Bounds on ground-state correlations in the extended Hubbard model on the kagome lattice at n = 1

Spin-½ electrons move on an infinite two-dimensional lattice with sites A, B and C in each cell. Each cell's bonds, with the far end's cell offset in brackets, are A–B, A–C, B–C, B–A(1,0), C–A(0,1), B–C(1,−1). Each site has four bonds.

  H = Σ_bonds [−t T_ij + V q_i q_j] + Σ_sites (U/2) q_i²,

with T_ij = Σ_σ (c†_iσ c_jσ + h.c.) and q_i = n_i − 1. Here t = 1, V = 1 and U = 5. There is n = 1 electron per site, and e is the ground-state energy per site. What can be proved about ⟨q(A00)²⟩ and ⟨T(A00,B00)⟩ and about other local means, in any ground state averaged over the translations and point symmetries of H? Sites are named by position, so B10 is site B of cell (1,0).

Bounds and proved ranges are rounded outwards (lower ends down, upper ends up), and a tiny safety margin can shift even round values. Percentages and ratios come from the printed numbers.

Averaging also over spin rotations changes none of the means bounded here. The state's expectation values (moments) have the given density, and obey four more kinds of constraint. Minimizing and maximizing a mean over all symmetric moments that do so is a semidefinite program, whose dual certifies the range.

Positivity: ⟨O†O⟩ ≥ 0 for every O on one bond, and for all linear combinations of the following. Operators are taken from windows: those of radius 0 to 3, counted in bonds, around the sites A00 B00 C00 A01 hold 4, 11, 24 and 41 sites. The largest supplies c_i; b_i. That of radius 0 supplies S_i; {n_i, n_i²}; c_i c_i; c†_i c_j; c_i c_j; q_i c_j; S_i c_j; c†_i c_j c_j; S_i S_j; S_i c_l. Here a pair i, j is a bond; l is two bonds from i; b_iσ = (2n_i,−σ − 1)c_iσ; S is the spin. Adjoints and all spin components are included. Positivity is also imposed for all O on the sites A00 B00 C00, A01 B01 C10 and A00 B00 A10. These involve 760 moments and give e ≥ −1.042.

Energy: a ground state lies below every trial state. Uncorrelated sites, filled at random so as to minimize just the on-site terms, have energy 0. A Hartree–Fock state in a tripled cell (local spins up to 0.31, hardly any net spin) gives e ≤ −0.686. Separate strips holding 8/9 of the bonds, in matrix-product states of bond dimension 120, give e ≤ −0.752. So the moments' energy is held below −0.752.

Stationarity: ⟨[H, O]⟩ = 0 for every number-conserving O. A search among O of low degree gave three independent equations with no new moments.

Stability: the state is a ground state of H − μN for some chemical potential μ, so ⟨O†[H − μN, O]⟩ ≥ 0. This is imposed for linear combinations of one-site operators from the window of radius 0. Since μ is unknown, they have to conserve N. For Hermitian O it is the sum rule ⟨[O, [H, O]]⟩ ≥ 0:
  O = q(A00) gives 4⟨T(A00,B00)⟩ ≥ 0.

The table has the proved ranges as constraints are added, and then as some are weakened again.
constraints | ⟨q(A00)²⟩ | ⟨T(A00,B00)⟩ | seconds
single bonds and energy | 0.009 to 0.976 | 0.378 to 2.000 | <0.1
positivity and energy | 0.078 to 0.551 | 0.448 to 0.874 | 6
+ stationarity | 0.132 to 0.524 | 0.497 to 0.869 | 6
+ stability | 0.132 to 0.524 | 0.497 to 0.869 | 6
all four, with the mean-field ceiling −0.686 | 0.115 to 0.550 | 0.448 to 0.869 | 6
no energy ceiling | 0.000 to 1.000 | −0.001 to 0.869 | 4
no energy ceiling and no stability | 0.000 to 1.000 | −0.869 to 0.869 | 5
For ⟨q(A00)²⟩, stationarity narrows the range by 17%. With no ceiling it is 2.6 times as wide. For ⟨T(A00,B00)⟩, stationarity narrows the range by 13%. With no ceiling it is 2.3 times as wide, and there stability cuts 50% of the range.

With all constraints, and P_ij = c†_i↑ c†_i↓ c_j↓ c_j↑ + h.c., the proved ranges are these, beside uncertified values.
mean | bonds apart | proved range | best trial state | mean field
⟨q(A00)²⟩ | 0 | 0.132 to 0.524 | 0.282 | 0.305
⟨T(A00,B00)⟩ | 1 | 0.497 to 0.869 | 0.672 | 0.662
⟨T(B00,A01)⟩ | 2 | −0.417 to 0.316 | −0.117 | −0.056
⟨T(A00,A01)⟩ | 2 | −0.493 to 0.322 | −0.155 | −0.145
⟨S(A00)·S(B00)⟩ | 1 | −0.228 to 0.038 | −0.121 | −0.088
⟨S(A00)·S(A01)⟩ | 2 | −0.519 to 0.201 | −0.001 | −0.050
⟨q(A00) q(B00)⟩ | 1 | −0.215 to 0.012 | −0.057 | −0.063
⟨q(B00) q(A01)⟩ | 2 | −0.305 to 0.370 | −0.002 | −0.004
⟨q(A00) q(A01)⟩ | 2 | −0.307 to 0.367 | −0.003 | −0.003
⟨P(A00,B00)⟩ | 1 | −0.062 to 0.187 | 0.044 | 0.061

The sign of the spin correlation is left open for ⟨S(A00)·S(B00)⟩ and ⟨S(A00)·S(A01)⟩. The ranges exclude none of the mean-field values. The energy itself is known to 39% of the 0.752 gained over the uncorrelated sites: −1.042 ≤ e ≤ −0.752.